Levels of a potential that changes its power, bounded by its classical partition function

In the continuum in three dimensions, H = −∇² + V(r) (ħ = 1, mass ½), with V(r) = 30(1 + r²)^(3/4). Bound the lowest level E for ℓ = 0, 1, 2, 4, 6, 8 and 9, from integrals of the Boltzmann factor e^(−tV). Errors, in brackets, are relative to the kinetic energy.

Bounds are rounded outwards (lower ones down, upper ones up). Errors come from the printed numbers, unless stated otherwise.

Dividing out r^ℓ makes each of these levels a ground state in D = 3 + 2ℓ dimensions. There the classical partition function is Z = cJ/t^(D/2), with J = ∫r^(D−1) e^(−tV) dr and c = 2^(1−D)/Γ(D/2). Golden–Thompson gives e^(−tE) ≤ Z for every t (Symanzik's bound). One can instead bound the kinetic energy by the density's entropy (log-Sobolev), and then use Gibbs' variational principle. That raises the bound to E ≥ (D ln(e/2) − ln Z)/t, which is exact for an oscillator. For comparison, Hardy's inequality gives E ≥ min[V + 0.25(D − 2)²/r²]. From above, ψ = e^(−tV/2) has the energy ⟨V⟩ + 0.25t²⟨V′²⟩, where V′ = 45r/(1 + r²)^(1/4). Integrals are enclosed in interval arithmetic, and errors are measured from the middle of a validated node count's interval.

For ℓ = 0, D = 3, c = 1/(2√π) and 43.84114 < E < 43.84115, with a kinetic energy near 6.76.
- Hardy's inequality gives the minimum of V + 0.25/r², at r ≈ 0.33, so E ≥ 34.71 (135%).
- Symanzik, at t = 0.3: J ≈ 3.322×10⁻⁶ and ln Z ≈ −12.074, so E ≥ 40.24 (53%).
- Log-Sobolev, at t = 0.222: J ≈ 0.0000552601, so tE is at least about 0.92056 + 8.81135, and E ≥ 43.8374 (0.055%). Numerically, Gibbs' step causes 76% of the unrounded error.
- The trial state, at t = 0.222: ⟨V⟩ ≈ 37.0917 and ⟨V′²⟩ ≈ 548.722, so E ≤ 43.853 (0.18%).

The log-Sobolev bound in the other sectors:
ℓ | c | t | J | ln Z | lower
1 | 1/(12√π) | 0.226 | 0.0000156001 | −10.40745 | 52.8394 (0.063%)
2 | 1/(120√π) | 0.23 | 7.3255×10⁻⁶ | −12.0401 | 61.687 (0.070%)
4 | 1/(30240√π) | 0.236 | 4.4732×10⁻⁶ | −15.2651 | 78.985 (0.071%)
6 | 1/(17297280√π) | 0.242 | 6.19685×10⁻⁶ | −18.58876 | 95.832 (0.072%)
8 | 1/(17643225600√π) | 0.247 | 0.000016249 | −21.9090 | 112.304 (0.067%)
9 | 1/(670442572800√π) | 0.25 | 0.000030054 | −23.6600 | 120.415 (0.068%)

The other two lower bounds, the trial state's upper bound, and the true level with its uncertified kinetic energy:
ℓ | Hardy | Symanzik | trial state | E between | ⟨T⟩
1 | 43.9 (81%) | 46.9 (54%) | 52.868 (0.19%) | 52.84644 and 52.84645 | 11.1
2 | 53.0 (57%) | 53.5 (54%) | 61.730 (0.21%) | 61.6977 and 61.6978 | 15.3
4 | 70.6 (36%) | 66.5 (54%) | 79.053 (0.22%) | 79.0015 and 79.0016 | 23.3
6 | 87.7 (26%) | 79.2 (54%) | 95.923 (0.22%) | 95.8544 and 95.8545 | 31.1
8 | 104.4 (21%) | 91.6 (54%) | 112.410 (0.21%) | 112.3299 and 112.3300 | 38.6
9 | 112.6 (19%) | 97.7 (54%) | 120.530 (0.20%) | 120.4438 and 120.4439 | 42.2

Hardy beats Symanzik for ℓ = 4, 6, 8 and 9, but never beats log-Sobolev here.